Extending a lower bound as orbitals are added: two S–H σ bonds of the sulfonium ion

The sulfonium ion (H₃S⁺, SMILES [SH3+]). Bond lengths in Å: S–H2, S–H3 1.36. We keep 4 electrons in 4 localized RHF/cc-pVDZ orbitals, and freeze the other 14. Filled in the mean field: 1 = σ(S–H2), 2 = σ(S–H3). Empty: 3 = σ*(S–H2), 4 = σ*(S–H3).

Let a_p and b_p remove an up and a down electron from orbital p, and E_pq = a_p†a_q + b_p†b_q. Then H = Σ h_pq E_pq + ½ Σ (pq|rs) (E_pq E_rs − δ_qr E_ps) is defined by these rounded integrals, with h_pq = h_qp and (pq|rs) = (qp|rs) = (rs|pq). Any others are set to zero. That can drop small repulsion integrals. With that and the rounding, this H is only a model of the active space. Energies are in millihartree.
h11 = −2383, h22 = −2383, h33 = −1598, h44 = −1598, h12 = −149, h13 = −77, h14 = −66, h23 = −66, h24 = −77, h34 = −9
(11|11) = 642, (11|22) = 374, (11|33) = 546, (11|44) = 350, (22|22) = 642, (22|33) = 350, (22|44) = 546, (33|33) = 533, (33|44) = 328, (44|44) = 533
(12|12) = 16, (13|13) = 130, (14|14) = 15, (23|23) = 15, (24|24) = 130, (34|34) = 12
(11|12) = 20, (11|13) = −37, (11|14) = 17, (11|23) = 26, (11|24) = 64, (11|34) = 10, (22|12) = 20, (22|13) = 64, (22|14) = 26, (22|23) = 17, (22|24) = −37, (22|34) = 10, (33|12) = 9, (33|13) = −68, (33|14) = 8, (33|23) = 17, (33|24) = 56, (33|34) = 4, (44|12) = 9, (44|13) = 56, (44|14) = 17, (44|23) = 8, (44|24) = −68, (44|34) = 4
(12|13) = 3, (12|14) = 14, (12|23) = 14, (12|24) = 3, (12|34) = 11, (13|14) = 2, (13|23) = −5, (13|24) = 23, (13|34) = −3, (14|23) = 11, (14|24) = −5, (14|34) = 12, (23|24) = 2, (23|34) = 12, (24|34) = −3

We have numbered the empty orbitals roughly in order of falling occupation, from a preliminary diagonalization of the whole active space. We begin with orbitals 1 to 3, dropping every term of H that has another, and then bring back orbital 4. H, E₀, the operators and the sums over orbitals always refer to the orbitals kept so far.

E₀ is the lowest energy of this finite-basis H for 4 electrons with total spin 0. ⟨H⟩ is linear in the moments γ_pq = ⟨E_pq⟩ and Γ(pq|rs) = ⟨E_pq E_rs⟩ − δ_qr γ_ps, the spin-free one- and two-electron reduced density matrices (RDMs). As H is real, we can take the state to be real, with γ_pq = γ_qp and Γ(pq|rs) = Γ(rs|pq) = Γ(qp|sr). Minimizing ⟨H⟩ over all values of the moments that meet a chosen set of necessary conditions is a semidefinite program, and gives a lower bound (the variational 2-RDM method, or bootstrap).

Our operators are the excitations E_pq, the triplet excitations M_pq = √6 b_p†a_q, the singlet pairs S_pq = b_q a_p + b_p a_q, the triplet pairs T_pq = √6 a_q a_p, the hole pairs S† and T†, and c_p = √2 a_p and c†. The square roots only clear fractions. Averaging a state over all directions of its spin leaves γ and Γ unchanged, so we always do so, for trial states too. Then γ and Γ determine the averages of our operators' products. Normal ordering gives
⟨E_pq†E_rs⟩ = δ_pr γ_qs + Γ(qp|rs)
⟨M_pq†M_rs⟩ = 3δ_pr γ_qs − Γ(qp|rs) − 2Γ(qs|rp)
⟨S_pq†S_rs⟩ = Γ(pr|qs) + Γ(ps|qr)
⟨T_pq†T_rs⟩ = Γ(pr|qs) − Γ(ps|qr)
For holes, add 2δ_pq w_rs + 2δ_rs w_pq − δ_ps w_rq − δ_rq w_ps to each Γ(pq|rs), where w = δ − γ.

The N-representability conditions that we impose are:
- Sum rules, two for the number of electrons and one for the total spin: Σ γ_pp = 4, Σ_r Γ(pq|rr) = 3γ_pq and Σ_r Γ(pr|rq) = 0.
- Box bounds: 0 ≤ γ_pp ≤ 2, 0 ≤ Γ(pp|qq) ≤ 4, and any other γ is within ±1 and Γ within ±2.
- ⟨A†A⟩ ≥ 0 for each single operator A above.
- The square O†O has ⟨O†O⟩ ≥ 0 for every real combination O of the operators in a chosen basis, so that their moment matrix ⟨A†B⟩ is positive semidefinite. It has a block for each type of operator, and the constant 1 counts as type E. Complete blocks give the P (S, T), Q (S†, T†) and G (E, M) conditions. With only two holes, as at the start, Q alone would already be exact.

This H is small enough to diagonalize, so we do that first. To make a trial state, we take the main kets of the exact lowest state, and optimize and round their amplitudes. This trial state, which we don't normalize, gives an upper bound. In its kets, pq creates the singlet pair a_p†b_q† + a_q†b_p†, and pp creates a_p†b_p†.
ψ = 500|11 22⟩ − 48|22 33⟩ − 6|12 33⟩ − 4|11 33⟩ − 2|13 22⟩
Its energy is U ≈ −6796.723, and its correlation energy, counted from its first ket, is 12.7. The orbitals hold 1.98, 2.00 and 0.02 electrons. By the gap we mean U minus the lower bound, and by a gain or loss a rise or fall of the lower bound. We also solve with complete blocks beforehand, and use that bound and E₀ to judge our progress and decide when to stop.

We start with these operators in the basis:
Complete blocks: S, T
The bound is then −6854.4.

At each step we look for single operators or small groups that would rule out the current minimizer, and shortlist them, mainly by cheap estimates that use ψ. We try each candidate by solving again, and keep the one that raises the bound most per operator. Those that we show or work through are picked afterwards: the winner, and a sample that favours large gains and violations. Choices are made before rounding, and ties or very near ties are broken arbitrarily. Gains, losses and computed bounds follow from the rounded gaps, so a very small gain or loss shows as zero. Moments, matrix entries, weights and other diagnostics are each rounded from unrounded values, so they can disagree in the last digits, or show as zero when small. Numbers are computed in floating point unless they are called proved. Proved bounds are rounded outwards, and the windows between them come from the printed numbers, as do percentages. By the minimizer we mean the optimal moments, taken near their analytic centre if they aren't unique.

In tables, O combines the new operators, and perhaps some already in the basis, so that its square has a negative average at the minimizer.

Steps 1 to 5, showing only what we keep:
step | gap | add | O | ⟨O†O⟩ | in ψ | gain
1 | 57.7 | S11†, S22† | S11† + S22† | −7.8 | 0.04 | 30.3
2 | 27.42 | S13† | S13† − 0.9 S11† | −0.59 | 0.032 | 20.35
3 | 7.07 | S33† | S11† + 0.1 S33† | −0.055 | 0.0001 | 5.31
4 | 1.756 | S23† | S23† + 0.9 S11† | −0.40 | 0.030 | 0.779
5 | 0.977 | S12† | S12† − S22† | −4.0 | <0.01 | 0.968

With 6 operators added, the gap is 0.009. We stop here, and accept this gap against the 0.009 that complete blocks would leave. We try removing each operator in turn, and drop 9 that add little. We keep these, with a gap of 0.009:
Complete blocks: S†

The sum-of-squares certificate for the conditions that we chose, rounded to rational numbers and verified in exact arithmetic, proves E₀ ≥ −6796.733.

With the trial state, we have proved −6796.733 ≤ E₀ ≤ −6796.722, a window of 0.011, or 0.087% of ψ's correlation energy. Our earlier diagonalization gave E₀ ≈ −6796.732, so the lower bound is off by 0.001 and the upper by 0.010.

Now bring back orbital 4, σ*(S–H3). That can lower E₀, so the last lower bound need not hold.

As before, we first diagonalize H, solve with complete blocks, and make a trial state:
ψ = 500|11 22⟩ − 48|11 44⟩ − 48|22 33⟩ − 6|12 33⟩ + 6|12 34⟩ − 6|12 44⟩ + 5|33 44⟩ − 4|11 33⟩ − 4|22 44⟩ − 2|13 24⟩
Its energy is U ≈ −6810.357, and its correlation energy, counted from its first ket, is 26. The orbitals hold 1.98, 1.98, 0.02 and 0.02 electrons.

With the basis that we have, the bound is −9420.

No operator in the basis acts on the new orbital yet. So for as long as box bounds account for over 30% of the gap, we try whole classes of operators that do, and keep the class that gains most per operator if it closes at least a fifth of the gap. The gap is 2610.
The off-diagonal moments that lower the minimizer's energy most, relative to ψ, are γ12 = 1 (0.00 in ψ; coefficient −298 in ⟨H⟩, counting every term with this moment), Γ(24|44) = 2 (0.00 in ψ; coefficient −136 in ⟨H⟩), Γ(11|24) = −2 (0.00 in ψ; coefficient 128 in ⟨H⟩) and Γ(24|24) = −2 (−0.19 in ψ; coefficient 130 in ⟨H⟩).
add | gain
E14, E24, E34 | 199
E14, E24, E34, E41, E42, E43, E44 | 1043
E41, E42, E43 | 29
M14, M24, M34 | 276
M14, M24, M34, M41, M42, M43, M44 | 1209
M41, M42, M43 | 203
S14, S24, S34, S44 | 905
S14†, S24†, S34†, S44† | 2263
T14, T24, T34 | 32
T14†, T24†, T34† | 93
We keep S14†, S24†, S34† and S44†.

We try the classes once more, but the one that gains most per operator would close less than a fifth of the gap, so we leave it out.

The dual solution is a certificate: it writes ⟨H⟩ as the bound plus nonnegative terms, such as weighted squares. A term's slack is its value in ψ, so the slacks add up to the gap and show where the bound, or ψ, falls short. In a tight certificate, an operator's square can therefore have a large weight only if the operator nearly annihilates ψ. A certificate's split into squares isn't unique, so squares that we quote in different places can come from different splits.

Step 1. The gap is 347. We try 22 candidates, and show 13.
Terms with most slack, taking at most one from each block: the square of S14† + S23† + 0.66 S34† + 0.4 S12† + … with weight 55 has 56; 24(2 − Γ(14|23)) has 48; 24(2 − Γ(12|43)) has 48.
(a) The minimizer has Γ(23|44) = 2 (0.00 in ψ; coefficient 16 in ⟨H⟩), γ44 = 0.07, Γ(22|44) = 0.01, Γ(24|42) = 0.01, Γ(24|43) = −1.81, Γ(33|44) = 0.09 and Γ(34|43) = −0.01. For O = M24 + M34,
⟨O†O⟩ = [3γ44 − 2Γ(22|44) − Γ(24|42)] + [3γ44 − 2Γ(33|44) − Γ(34|43)] − 2[2Γ(23|44) + Γ(24|43)] = 0.18 + 0.04 − 4.38 = −4.16, against 0.11 in ψ.
Adding M24 and M34 would constrain Γ(23|44), whose box-bound term has slack 48. They gain 50.
(b) The minimizer has Γ(12|43) = 2 (−0.01 in ψ; coefficient 22 in ⟨H⟩) and Γ(13|42) = −1.90 (0.01 in ψ; coefficient 46 in ⟨H⟩). For A = T12†, B = T14† and C = T23†,
⟨A†A⟩ = 6 − 3γ11 − 3γ22 + Γ(11|22) − Γ(12|21) = 0.11
⟨A†B⟩ = −3γ24 + Γ(11|24) − Γ(12|41) = −3.62, ⟨B†B⟩ = 6 − 3γ11 − 3γ44 + Γ(11|44) − Γ(14|41) = 0.10
⟨A†C⟩ = 3γ13 + Γ(12|23) − Γ(13|22) = 3.62, ⟨B†C⟩ = Γ(12|43) − Γ(13|42) = 3.90, ⟨C†C⟩ = 6 − 3γ22 − 3γ33 + Γ(22|33) − Γ(23|32) = 0.10
So O = A + B − C has ⟨O†O⟩ = −22, against 0.1 in ψ.
Adding T12†, T14† and T23† would constrain Γ(12|43), whose box-bound term has slack 48. They gain 89.
(c) The minimizer has Γ(12|43) = 2 (−0.01 in ψ; coefficient 22 in ⟨H⟩) and Γ(13|42) = −1.90 (0.01 in ψ; coefficient 46 in ⟨H⟩). For A = T14† and B = T23†,
⟨A†A⟩ = 6 − 3γ11 − 3γ44 + Γ(11|44) − Γ(14|41) = 0.10
⟨A†B⟩ = Γ(12|43) − Γ(13|42) = 3.90, ⟨B†B⟩ = 6 − 3γ22 − 3γ33 + Γ(22|33) − Γ(23|32) = 0.10
So O = A − B has ⟨O†O⟩ = −7.6, against 0.15 in ψ.
Adding T14† and T23† would constrain Γ(12|43), whose box-bound term has slack 48. They gain 45.
Gains from other candidates: E12, E14 and E34 → 92; E14 and E33 → 46; M12 and M34 → 40; M13 and M43 → 50; T12, T13 and T34 → 117; T13 and T34 → 45; T14 and T23 → 45; T14, T23 and T34 → 89; T24 and T34 → 45; T12†, T13† and T34† → 117.
We keep T12, T13 and T34. The new certificate has T12 in the square of T13 + T34 + 0.28 T12, with weight 21, and its cross terms with T12 supply 12 of the coefficient 52 of Γ(11|23) in ⟨H⟩.

Step 2. The gap is 229.8. We try 22 candidates, and show 13.
Slack in each block or other part of the certificate, leaving out any that rounds to zero: box bounds 112, single operators 3, S† 105, T 10.
Terms with most slack: the square of S14† + 0.94 S23† + 0.73 S34† + 0.28 S12† + … with weight 51 has 62; 24(2 − Γ(12|43)) has 48; 12(2 + Γ(14|43)) has 24.
(a) The minimizer has Γ(14|43) = −2 (0.00 in ψ; coefficient 24 in ⟨H⟩), Γ(13|44) = 1.58 (0.00 in ψ; coefficient 112 in ⟨H⟩), Γ(11|44) = 0.09, Γ(14|41) = 0.05, Γ(33|44) = 0.14 and Γ(34|43) = −0.05. For O = T14 − T34,
⟨O†O⟩ = [Γ(11|44) − Γ(14|41)] + [Γ(33|44) − Γ(34|43)] − 2[Γ(13|44) − Γ(14|43)] = 0.04 + 0.19 − 7.16 = −6.93, against 0.06 in ψ.
Adding T14 would constrain Γ(14|43), whose box-bound term has slack 24. It gains 37.0.
(b) The minimizer has Γ(12|43) = 2 (−0.01 in ψ; coefficient 22 in ⟨H⟩) and Γ(14|43) = −2 (0.00 in ψ; coefficient 24 in ⟨H⟩). For A = T14, B = T23 and C = T34,
⟨A†A⟩ = Γ(11|44) − Γ(14|41) = 0.04
⟨A†B⟩ = Γ(12|43) − Γ(13|42) = 3.86, ⟨B†B⟩ = Γ(22|33) − Γ(23|32) = 0.08
⟨A†C⟩ = Γ(13|44) − Γ(14|43) = 3.58, ⟨B†C⟩ = Γ(23|34) − Γ(24|33) = −3.56, ⟨C†C⟩ = Γ(33|44) − Γ(34|43) = 0.19
So O = A − B − C has ⟨O†O⟩ = −22, against 0.1 in ψ.
Adding T14 and T23 would constrain Γ(12|43), Γ(14|43) and Γ(23|34), whose box-bound terms have slack 48 + 24 + 24 = 96. They gain 89.8, and separately they gain 37.0 and 36.0.
(c) The minimizer has Γ(13|42) = −1.86 (0.01 in ψ; coefficient 46 in ⟨H⟩), γ33 = 0.11, γ44 = 0.08, Γ(13|31) = 0.00 and Γ(24|42) = 0.00. For O = E13 + E24,
⟨O†O⟩ = [γ33 + Γ(13|31)] + [γ44 + Γ(24|42)] + 2Γ(13|42) = 0.11 + 0.08 − 3.72 = −3.53, against 0.05 in ψ.
Adding E13 and E24 gains 41.9.
Gains from other candidates: E12, E14 and E34 → 92.3; E12 and E34 → 47.9; E21 and E43 → 47.4; M13 and M24 → 45.7; M21 and M43 → 36.5; S13 and S14 → 22.5; T23 → 36.0; T24 → 8.3; T14† and T23† → 45.6; c3 and c4 → 20.6.
We keep T14 and T23. Since T14 takes an electron from the nearly empty σ*(S–H3), it nearly annihilates ψ, and its square averages to only 0.057 there. The new certificate has T14 in the square of T14 − 0.55 T23 − 0.42 T34 − 0.18 T12, with weight 11, and its cross terms with T14 supply 12 of the coefficient 46 of Γ(13|42) in ⟨H⟩.

Step 3. The gap is 140.0. We try 22 candidates.
Slack by part: box bounds 15, single operators 3, S† 110, T 12.
Terms with most slack: the square of S14† + 0.93 S23† + 0.74 S34† + 0.27 S12† + … with weight 50 has 63; 14(1 + γ34) has 14.
Off the diagonal, the energy is lowered most by Γ(22|34) = −1.98 (0.00 in ψ; coefficient 20 in ⟨H⟩), Γ(24|44) = 0.27 (0.00 in ψ; coefficient −136 in ⟨H⟩), Γ(13|33) = 0.26 (0.00 in ψ; coefficient −136 in ⟨H⟩) and Γ(24|33) = −0.25 (0.00 in ψ; coefficient 112 in ⟨H⟩).
As a check, we then solve for each operator not yet in block T, with these gains: T24 → 38.0.
The best of these is also the best of our candidates. We keep T24, which takes a triplet pair from σ(S–H3) and σ*(S–H3). Since T24 takes an electron from the nearly empty σ*(S–H3), it nearly annihilates ψ, and its square averages to only 0.0021 there. The new certificate has T24 in the square of T24 − 0.35 T14 + 0.13 T23 − 0.13 T34 + …, with weight 49, and its cross terms with T24 supply 13 of the coefficient 20 of Γ(22|34) in ⟨H⟩.

If a square averages to −v at the minimizer, forcing it up to zero should raise the bound by about kv²/2, where k is its stiffness. A new operator often gains more than that, since it allows other squares too. One extra solve gives the stiffness of every square: 1/k = gᵀ(∇²Φ)⁻¹g, where g is the gradient of that average with respect to the independent moments, and Φ = −μ Σ log det is the interior-point solver's barrier, summed over the blocks and scalar inequalities, at the central path's point with μ = gap/200. These estimates can be a poor guide, so we leave them out at steps where box bounds account for much of the gap.

Step 4. The gap is 102.0. We try 22 candidates, and show 13.
Slack by part: box bounds 2, single operators 3, S† 90, T 7.
Terms with most slack: the square of S14† + S23† + 0.52 S34† + 0.22 S12† + … with weight 80 has 46.
(a) The minimizer has Γ(13|33) = 0.24 (0.00 in ψ; coefficient −136 in ⟨H⟩), Γ(11|33) = 0.02, Γ(13|31) = 0.01 and Γ(33|33) = 0. For O = S13 − S33,
⟨O†O⟩ = [Γ(11|33) + Γ(13|31)] + 2Γ(33|33) − 4Γ(13|33) = 0.03 + 0.00 − 0.96 = −0.93, against 0.039 in ψ.
Adding S13 and S33 would give the enlarged matrix the lowest eigenvalue −0.47, whose eigenvector's square has stiffness 390, which suggests a gain of 43. They gain 33.1.
(b) The minimizer has Γ(14|34) = −0.17 (0.00 in ψ; coefficient 24 in ⟨H⟩), γ33 = 0.08, γ44 = 0.08, Γ(11|44) = 0.10, Γ(14|41) = 0.03, Γ(33|44) = 0.11 and Γ(34|43) = −0.04. For O = M14 − M43,
⟨O†O⟩ = [3γ44 − 2Γ(11|44) − Γ(14|41)] + [3γ33 − 2Γ(33|44) − Γ(34|43)] + 6Γ(14|34) = 0.01 + 0.06 − 1.02 = −0.95, against 0.06 in ψ.
Adding M14 and M43 would give eigenvalue −0.49 and stiffness 85, so we expect 10. They gain 10.0.
Gains from other candidates: E24 and E44 → 22.7; E34 and E43 → 19.3; M13, M33 and M44 → 26.2; M13 and M44 → 22.5; M14 and M34 → 26.6; M23 and M43 → 26.6; M34 and M43 → 19.7; S14 and S34 → 27.6; S23 and S34 → 27.6; S24 and S44 → 33.1; S33 and S44 → 19.8.
We keep S13 and S33. The new certificate has S33 in the square of S33 − 0.66 S13, with weight 78.

Step 5. The gap is 68.9. We try 22 candidates, and show 7.
Slack by part: single operators 2, S 3, S† 59, T 5.
Terms with most slack: the square of S24† − 0.64 S11† − 0.61 S22† − 0.4 S44† + … with weight 38 has 26.
Off the diagonal, the energy is lowered most by Γ(24|44) = 0.22 (0.00 in ψ; coefficient −136 in ⟨H⟩), γ23 = 0.20 (0.00 in ψ; coefficient −132 in ⟨H⟩) and Γ(34|34) = −1.91 (0.00 in ψ; coefficient 12 in ⟨H⟩).
add | lowest eigenvector of the enlarged matrix | eigenvalue −v | eigenvector's square in ψ | k | kv²/2 | gain
E34, E43 | 0.7 E34 + 0.7 E43 | −1.9 | 0.02 | 91 | 164 | 17.6
E34, E43, E44 | 0.6 E34 + 0.6 E43 + 0.4 E44 | −2.4 | 0.03 | 7.1 | 20 | 18.3
M33, M34 | 0.7 M34 + 0.7 M33 | −2.4 | 0.03 | 1.1 | 3.2 | 1.6
M34, M43 | 0.7 M34 − 0.7 M43 | −5.7 | 0.07 | 11 | 179 | 18.1
M34, M44 | 0.7 M34 − 0.7 M44 | −2.5 | 0.03 | 1.0 | 3.1 | 1.6
M43, M44 | 0.7 M44 − 0.7 M43 | −2.4 | 0.03 | 1.0 | 2.9 | 1.5
S44 | 0.7 S33 + 0.7 S44 + … | −3.8 | 0.05 | 26 | 188 | 18.7
We keep S44, which takes a singlet pair from σ*(S–H3).

Step 6. The gap is 50.2. We try 23 candidates, and show 12.
Slack by part: single operators 1, S 3, S† 39, T 7.
(a) The minimizer has Γ(24|33) = −0.19 (0.00 in ψ; coefficient 112 in ⟨H⟩), Γ(23|34) = −0.20 (0.00 in ψ; coefficient 24 in ⟨H⟩), γ33 = 0.07, Γ(22|33) = 0.07, Γ(23|32) = 0.03, Γ(33|44) = 0.07 and Γ(34|43) = −0.01. For O = M23 − M43,
⟨O†O⟩ = [3γ33 − 2Γ(22|33) − Γ(23|32)] + [3γ33 − 2Γ(33|44) − Γ(34|43)] + 2[Γ(23|34) + 2Γ(24|33)] = 0.04 + 0.08 − 1.16 = −1.04, against 0.06 in ψ.
Adding M23 and M43 would give eigenvalue −0.52 and stiffness 220, so we expect 30. They gain 20.9.
(b) The minimizer has Γ(24|44) = 0.22 (0.00 in ψ; coefficient −136 in ⟨H⟩), Γ(22|44) = 0.00, Γ(24|42) = 0.00 and Γ(44|44) = 0.02. For O = S24 − S44,
⟨O†O⟩ = [Γ(22|44) + Γ(24|42)] + 2Γ(44|44) − 4Γ(24|44) = 0.00 + 0.04 − 0.88 = −0.84, against 0.039 in ψ.
Adding S24 would give eigenvalue −0.42 and stiffness 350, so we expect 31. It gains 30.0.
(c) For O = E43 + 0.9 E23,
⟨O†O⟩ = [γ33 + Γ(34|43)] + 0.81[γ33 + Γ(23|32)] + 1.8Γ(23|34) = 0.06 + 0.08 − 0.36 = −0.22, against 0.021 in ψ.
Adding E23 and E43 would give eigenvalue −0.12 and stiffness 1400, so we expect 10. They gain 14.0.
Gains from other candidates: E24 and E33 → 11.6; E24 and E44 → 16.2; E33, E43 and E44 → 0.4; M13 and M43 → 1.0; M24 and M33 → 21.5; M33 and M34 → 0.4; M34 and M44 → 0.4; S23 → 0.7; S34 → 1.5.
We keep S24, which takes a singlet pair from σ(S–H3) and σ*(S–H3).

Step 7. The gap is 20.19. We try 22 candidates, and show 8.
Terms with most slack: the square of T34 − 0.33 T14 + 0.33 T23 − 0.26 T13 + … with weight 41 has 5; the square of S12† + 0.57 S14† + 0.57 S23† − 0.42 S13† + … with weight 57 has 4.5; the square of S13 + S24 − 0.46 S33 − 0.46 S44 with weight 58 has 1.2.
Off the diagonal, the energy is lowered most by Γ(13|24) = −0.41 (−0.04 in ψ; coefficient 46 in ⟨H⟩), Γ(13|13) = −0.27 (−0.19 in ψ; coefficient 130 in ⟨H⟩), Γ(24|24) = −0.27 (−0.19 in ψ; coefficient 130 in ⟨H⟩) and γ13 = 0.06 (0.00 in ψ; coefficient −154 in ⟨H⟩).
add | eigenvector | −v | in ψ | k | kv²/2 | gain
E24, E31 | E24 + 0.2 E31 | −0.046 | 0.082 | 1100 | 1.2 | 1.13
M23, M43 | 0.9 M43 − 0.5 M23 | −0.041 | 0.043 | 670 | 0.56 | 0.64
M24, M42 | M24 − 0.1 M42 | −0.015 | 0.013 | 3900 | 0.44 | 0.64
S11 | 0.8 S33 − 0.5 S13 + 0.1 S11 − 0.07 S24 + … | −0.055 | 0.013 | 1000 | 1.5 | 2.10
S11, S14, S23 | 0.6 S33 − 0.5 S14 + 0.5 S23 − 0.4 S44 + … | −0.19 | 0.016 | 82 | 1.5 | 4.96
S14 | 0.7 S14 − 0.5 S33 + 0.4 S44 + 0.2 S13 + … | −0.12 | 0.023 | 57 | 0.41 | 0.67
S22 | 0.8 S44 − 0.5 S24 + 0.1 S22 − 0.07 S13 + … | −0.055 | 0.013 | 1000 | 1.5 | 2.10
S34 | 0.6 S34 − 0.5 S13 − 0.5 S24 + 0.07 S33 + … | −0.12 | 0.001 | 210 | 1.5 | 1.60
We keep S11, which takes a singlet pair from σ(S–H2). To see why S33 and S11 go together, note that S33|22 33⟩ = S11|11 22⟩. These kets have amplitudes −48 and 500 in ψ, so they cancel in S33 + 0.096 S11. Its square averages to 0.0014 in ψ, against 0.038 for S33 alone. The new certificate has S11 in the square of S33 − 0.48 S13 + 0.11 S11 − 0.07 S24 + …, with weight 109, and its cross terms with S11 supply 48 of the coefficient 130 of Γ(13|13) in ⟨H⟩.

Step 8. The gap is 18.09. We try 22 candidates, and show 10.
add | eigenvector | −v | in ψ | k | kv²/2 | gain
E13, E42 | E13 + 0.2 E42 | −0.060 | 0.085 | 1400 | 2.5 | 2.53
E33, E34 | 0.7 E34 − 0.7 E33 | −0.85 | 0.031 | 5.9 | 2.1 | 0.71
E34, E43, E44 | 0.7 E44 + 0.5 E43 + 0.5 E34 | −1.2 | 0.03 | 3.1 | 2.2 | 0.75
E43, E44 | 0.7 E43 + 0.7 E44 | −0.85 | 0.027 | 6.2 | 2.2 | 0.75
M33, M34 | 0.7 M33 + 0.7 M34 | −2.7 | 0.03 | 0.68 | 2.5 | 0.77
M33, M43 | 0.7 M33 + 0.7 M43 | −2.7 | 0.03 | 0.67 | 2.4 | 0.76
M34, M43, M44 | 0.7 M44 − 0.5 M43 − 0.5 M34 | −3.7 | 0.02 | 0.34 | 2.3 | 0.76
M43, M44 | 0.7 M43 − 0.7 M44 | −2.6 | 0.03 | 0.66 | 2.2 | 0.75
S22 | 0.7 S44 − 0.7 S24 + 0.2 S33 + 0.1 S22 + … | −0.064 | 0.022 | 1400 | 2.9 | 3.24
S34 | 0.7 S34 − 0.5 S33 + 0.5 S44 − 0.04 S24 + … | −2.5 | 0.01 | 0.77 | 2.4 | 2.11
We keep S22, which takes a singlet pair from σ(S–H3). Note that S44|11 44⟩ = S22|11 22⟩. These kets have amplitudes −48 and 500 in ψ, so they cancel in S44 + 0.096 S22. Its square averages to 0.0014 in ψ, against 0.038 for S44 alone. The new certificate has S22 in the square of S44 − 0.47 S24 + 0.12 S22 + 0.12 S33 + …, with weight 120, and its cross terms with S22 supply 57 of the coefficient 130 of Γ(24|24) in ⟨H⟩.

Step 9. The gap is 14.85. We try 22 candidates, and show 9.
Slack by part: single operators 0.3, S 1.0, S† 7.6, T 6.0.
add | eigenvector | −v | in ψ | k | kv²/2 | gain
E13, E24, E31, E42 | 0.7 E13 + 0.7 E24 + 0.2 E31 + 0.2 E42 | −0.18 | 0.072 | 340 | 5.5 | 7.65
E24, E31 | E24 + 0.2 E31 | −0.065 | 0.089 | 1400 | 3.0 | 2.75
M13, M24, M34, M43 | 0.5 M34 + 0.5 M43 + 0.5 M13 + 0.5 M24 | −0.22 | 0.056 | 41 | 1.0 | 1.07
M14, M32, M33 | 0.7 M33 + 0.7 M14 − 0.09 M32 | −0.11 | 0.042 | 98 | 0.59 | 0.75
M23, M41, M44 | 0.7 M44 + 0.7 M23 − 0.09 M41 | −0.11 | 0.042 | 98 | 0.59 | 0.75
M24, M34 | 0.8 M34 + 0.6 M24 | −0.062 | 0.056 | 110 | 0.21 | 0.29
S14 | 0.7 S14 − 0.6 S33 + 0.3 S44 − 0.08 S11 + … | −0.12 | 0.011 | 73 | 0.53 | 0.86
S23 | 0.7 S23 − 0.6 S44 + 0.3 S33 − 0.08 S22 + … | −0.12 | 0.011 | 73 | 0.53 | 0.86
S34 | 0.7 S34 − 0.5 S13 − 0.5 S24 + 0.04 S33 + … | −0.086 | 0.0010 | 270 | 1.0 | 1.12
We keep E13, E24, E31 and E42. Note that E13|22 33⟩ = E31|11 22⟩. These kets have amplitudes −48 and 500 in ψ, so they cancel in E13 + 0.096 E31. Its square averages to 0.0011 in ψ, against 0.019 for E13 alone. The new certificate has E31 in the square of E13 + 0.32 E24 + 0.12 E31 + 0.07 E42, with weight 160, and its cross terms with E31 supply 12 of the coefficient 46 of Γ(13|24) in ⟨H⟩.

Steps 10 and 11, showing only what we keep:
step | gap | add | O | ⟨O†O⟩ | in ψ | gain
10 | 7.20 | S34 | S13 − S34 | −0.19 | 0.003 | 1.82
11 | 5.38 | S14 | S14 − 0.8 S33 | −0.11 | 0.043 | 0.59

With 22 operators added, the gap is 4.79. We stop here to keep the program small. We try removing each operator in turn, and drop T12, which adds little. The gap is then 4.83.

The sum-of-squares certificate for the conditions that we chose, rounded to rational numbers and verified in exact arithmetic, proves E₀ ≥ −6815.20. These are some of its main squares:
weight | operator | slack
195 | E13 + 0.1 E31 + 0.04 E24 + 0.03 E42 | 0.13
151 | E24 + 0.11 E42 + 0.03 E31 | 0.13
130 | S22† − 0.36 S24† + 0.11 S44† + 0.05 S13† + … | 0.18
120 | S11† − 0.35 S13† + 0.11 S33† + 0.08 S14† + … | 0.13
97 | S33 − 0.6 S13 + 0.1 S34 + 0.09 S11 + … | 0.16
Note that E24|11 44⟩ = E42|11 22⟩. These kets have amplitudes −48 and 500 in ψ, so they cancel in E24 + 0.096 E42. Its square averages to 0.0011 in ψ, against 0.019 for E24 alone.

With the trial state, we have proved −6815.20 ≤ E₀ ≤ −6810.35, a window of 4.85, or 19% of ψ's correlation energy. Our earlier diagonalization gave E₀ ≈ −6810.43, so the lower bound is off by 4.77 and the upper by 0.08.

Here is a summary, with the gaps that complete blocks would leave, alone and with the T1 and T2 conditions (⟨O†O + OO†⟩ ≥ 0 for every cubic O):
orbitals | operators kept | gap | with P, Q and G | with T1 and T2 too
3 | 6 | 0.009 | 0.009 | 0.009
4 | 27 | 4.83 | 0.810 | 0.073